Shooting with a truncated series for a quadratic-plus-quartic potential in three dimensions

(a) A particle in three dimensions has H = −∇² + V with V = r⁴/5 + 9r² (ħ²/2m = 1). E₀ is its lowest energy. Enclose E₀ with a few terms of a Taylor series.
(b) E₀ is its lowest energy with angular momentum ℓ = 3. The rest is as in (a).

(a) The ground state has no node, so work among radial states. Here ∇²ψ = ψ″ + 2ψ′/r, with weight r².

Solve (H − E)Pφ = 0 by a series P = Σcₙrⁿ with c₀ = 1, and cut it off, leaving (H − E)Pφ = Rφ. If P > 0 and R ≥ 0, Barta's inequality gives E₀ ≥ E. If R ≤ 0 up to a first zero of P, then Pφ cut off there is a trial state, and E₀ ≤ E.

With E = 9 and φ = e^(−5r²/4), n(n + 1)cₙ = (5n − 23/2)cₙ₋₂ + (11/4)cₙ₋₄ + (1/5)cₙ₋₆. So c₂ = (−3/2)/6 = −1/4 and c₄ = (−17/8 + 11/4)/20 = 1/32. Stopping there,
  P = r⁴/32 − r²/4 + 1 = (1/32)(r² − 4)² + 1/2 > 0
  R = r⁸/160 + 23r⁶/640 + 29r⁴/320 ≥ 0
so E₀ ≥ 9.

With E = 91/10 and φ = e^(−3r²/2), n(n + 1)cₙ = (6n − 121/10)cₙ₋₂ + (1/5)cₙ₋₆. So c₂ = (−1/10)/6 = −1/60 and c₄ = (−119/600)/20 = −119/12000. Stopping there,
  P(4) = 1 − 4/15 − 952/375 < 0
  −R = 119r⁸/60000 + r⁶/300 + 4441r⁴/120000 ≥ 0 up to r = 4
so E₀ ≤ 91/10 = 9.1.

So 9.000 ≤ E₀ ≤ 9.100, a gap of 1.1% of the zero-point energy. Numerically (uncertified) E₀ ≈ 9.0817. On the same scale the lower bound misses it by 0.90%, and the upper by 0.20%.

(b) Writing ψ = r³Yf(r), with Y a spherical harmonic, makes f a radial function in 9 dimensions, with ∇²f = f″ + 8f′/r and weight r⁸.

With E = 55/2 and φ = e^(−7r²/4), n(n + 7)cₙ = (7n − 10)cₙ₋₂ − (13/4)cₙ₋₄ + (1/5)cₙ₋₆. So c₂ = 4/18 = 2/9, c₄ = (4 − 13/4)/44 = 3/176 and c₆ = (6/11 − 13/18 + 1/5)/78 = 23/77220. Stopping there,
  P = 23r⁶/77220 + 3r⁴/176 + 2r²/9 + 1 > 0
  R = 23r¹⁰/386100 + 29r⁸/11880 + 679r⁶/247104 ≥ 0
so E₀ ≥ 55/2 = 27.5.

With E = 138/5 and φ = e^(−3r²/2), n(n + 7)cₙ = (6n − 63/5)cₙ₋₂ + (1/5)cₙ₋₆. So c₂ = (−3/5)/18 = −1/30 and c₄ = (−19/50)/44 = −19/2200. Stopping there,
  P(4) = 1 − 8/15 − 608/275 < 0
  −R = 19r⁸/11000 + r⁶/150 + 23r⁴/11000 ≥ 0 up to r = 4
so E₀ ≤ 138/5 = 27.6.

So 27.500 ≤ E₀ ≤ 27.600, a gap of 0.36% of the height above the bottom of the well. Numerically (uncertified) E₀ ≈ 27.5284. On the same scale the lower bound misses it by 0.10%, and the upper by 0.26%.